Sums of squares for a spin-½ chain with XIZ, ZIX and XX terms

Each site n ∈ ℤ has a spin ½, with Pauli matrices Xₙ, Yₙ, Zₙ, and

H = Σₙ [XₙZₙ₊₂ + ZₙXₙ₊₂ − 0.5 XₙXₙ₊₁].

Bound the ground-state energy per site, e, by writing H as a constant plus squares.

Bounds are rounded outwards (lower ones down, upper ones up), but values after ≈ are rounded to the nearest. Gaps come from the printed numbers.

Term by term, e ≥ −2.5. Anticommuting terms do better, with a term shared among its translates where that helps: (0.5X₁Z₃ + 0.5X₃Z₅)² = 0.5 and (Z₁X₃ − 0.5X₁X₂)² = 1.25, so e ≥ −√0.5 − √1.25 ≥ −1.826.

A square A†A has a nonnegative mean, and a Pauli string's lies in [−1, 1]. Write ≃ for equality once summed over translates.
A = 3 + 2Z₁X₃ + 2Z₃X₅ has A†A = 17 + 12Z₁X₃ + 12Z₃X₅ ≃ 17 + 24Z₁X₃.
B = 4 − 2X₃X₄ + 3X₁Z₃ + X₃Z₅ has B†B = 30 − 16X₃X₄ − 4X₄Z₅ + 24X₁Z₃ + 8X₃Z₅ ≃ 30 − 16X₁X₂ − 4X₁Z₂ + 32X₁Z₃.
The summand of H is then ≃ (1/24) A†A + (1/32) B†B − 79/48 + (1/8) X₁Z₂, so e ≥ −79/48 − 1/8 = −85/48 ≈ −1.7708.

A better choice:
C = 12 − 2iY₁ + 2iY₃ − 5X₂X₃ + 2Z₂X₃ + 2X₁Z₃ + 6Z₁X₃ + 7Z₃X₅ has C†C = 270 − 60Z₁X₂ + 24Z₁Z₂ − 120X₂X₃ + 20X₂Z₃ + 48Z₂X₃ − 8Z₂Z₃ − 16X₁X₃ + 48X₁Z₃ + 16Y₁Y₃ + 144Z₁X₃ − 16Z₁Z₃ + 28X₃X₅ + 168Z₃X₅ + 28X₁X₅ ≃ 270 − 120X₁X₂ + 20X₁Z₂ − 12Z₁X₂ + 16Z₁Z₂ + 12X₁X₃ + 48X₁Z₃ + 16Y₁Y₃ + 312Z₁X₃ − 16Z₁Z₃ + 28X₁X₅.
D = 12 + iY₁ − 2iY₃ − Z₂Z₃ − X₃X₄ + 11X₁Z₃ + 2Y₁Y₃ + 9X₃Z₅ − 2Z₃X₅ has D†D = 361 − 22X₁Z₂ + 4Z₂X₃ − 24Z₂Z₃ − 24X₃X₄ − 4Z₃X₄ − 18X₄Z₅ − 44X₁X₃ + 264X₁Z₃ + 44Y₁Y₃ + 44Z₁X₃ − 22Z₁Z₃ + 8X₃X₅ + 216X₃Z₅ − 36Y₃Y₅ − 48Z₃X₅ + 36Z₃Z₅ + 4Z₂X₅ − 44X₁X₅ ≃ 361 − 24X₁X₂ − 40X₁Z₂ − 24Z₁Z₂ − 36X₁X₃ + 480X₁Z₃ + 8Y₁Y₃ − 4Z₁X₃ + 14Z₁Z₃ + 4Z₁X₄ − 44X₁X₅.
E = 4 − iY₁ + iY₃ − 2X₂X₃ + Z₂X₃ − X₃X₄ − 2Y₁Y₃ + 2Z₃X₅ has E†E = 32 − 16X₂X₃ + 4X₂Z₃ + 8Z₂X₃ − 2Z₂Z₃ − 8X₃X₄ + 2Z₃X₄ − 18Y₁Y₃ + 4X₂X₄ − 2Z₂X₄ + 4X₃X₅ + 16Z₃X₅ ≃ 32 − 24X₁X₂ + 4X₁Z₂ + 10Z₁X₂ − 2Z₁Z₂ + 8X₁X₃ − 18Y₁Y₃ + 14Z₁X₃.
The summand of H is then ≃ 0.00307 C†C + 0.00178 D†D + 0.0035 E†E − 1.58348 − 0.00488 X₁X₂ − 0.0042 X₁Z₂ + 0.00184 Z₁X₂ + 0.0006 Z₁Z₂ − 0.00076 X₁X₃ − 0.00176 X₁Z₃ − 0.00036 Y₁Y₃ + 0.00028 Z₁X₃ + 0.0242 Z₁Z₃ − 0.00712 Z₁X₄ − 0.00764 X₁X₅, so e ≥ −1.63712, after subtracting the sizes of the leftover strings.

Matrix-product states of bond dimension χ give e ≤ −1.360 (χ = 2), −1.442 (χ = 4) and −1.444 (χ = 8 to 32). From its unrounded means, the best has ⟨C†C⟩ = 18.6, ⟨D†D⟩ = 37 and ⟨E†E⟩ = 3.9. With their weights these contribute 0.057 + 0.066 + 0.014 = 0.137 to its excess of about 0.193 over −1.63712, and the leftover strings the rest. The best product state found has −1.281, which puts the correlation energy at about 0.163. Gaps to −1.444 below are fractions of that.

A semidefinite program finds the best squares built from all strings, of limited length, in a window of sites, with leftover terms of H bounded by their size:

most factors | most sites spanned | window | strings | e ≥ | gap | time
1 | 1 | 4 | 13 | −2.272 | 508% | 0.02 s
1 | 1 | 12 | 37 | −2.272 | 508% | 0.03 s
2 | 2 | 4 | 40 | −2.032 | 361% | 0.02 s
2 | 2 | 10 | 112 | −2.022 | 355% | 0.1 s
2 | 3 | 6 | 100 | −1.538 | 58% | 0.1 s
3 | 3 | 4 | 112 | −2.032 | 361% | 0.06 s
3 | 3 | 6 | 208 | −1.522 | 48% | 0.6 s
2 | 3 | 10 | 184 | −1.499 | 34% | 0.9 s
3 | 3 | 8 | 304 | −1.504 | 37% | 3 s
3 | 4 | 6 | 397 | −1.504 | 37% | 3 s

So −1.499 ≤ e ≤ −1.444. The lower bound comes from the row (2, 3, 10), by a separate certificate that is not printed.

uncertified mean | best row's optimum | trial state
XₙZₙ₊₂ | −0.645 | −0.604
ZₙXₙ₊₂ | −0.645 | −0.604
XₙXₙ₊₁ | 0.419 | 0.471
XₙZₙ₊₁ | −0.319 | −0.372
ZₙXₙ₊₁ | −0.319 | −0.372
ZₙZₙ₊₁ | 0.301 | 0.329
XₙXₙ₊₂ | 0.262 | 0.360
YₙYₙ₊₂ | 0.369 | 0.297
ZₙZₙ₊₂ | 0.103 | 0.174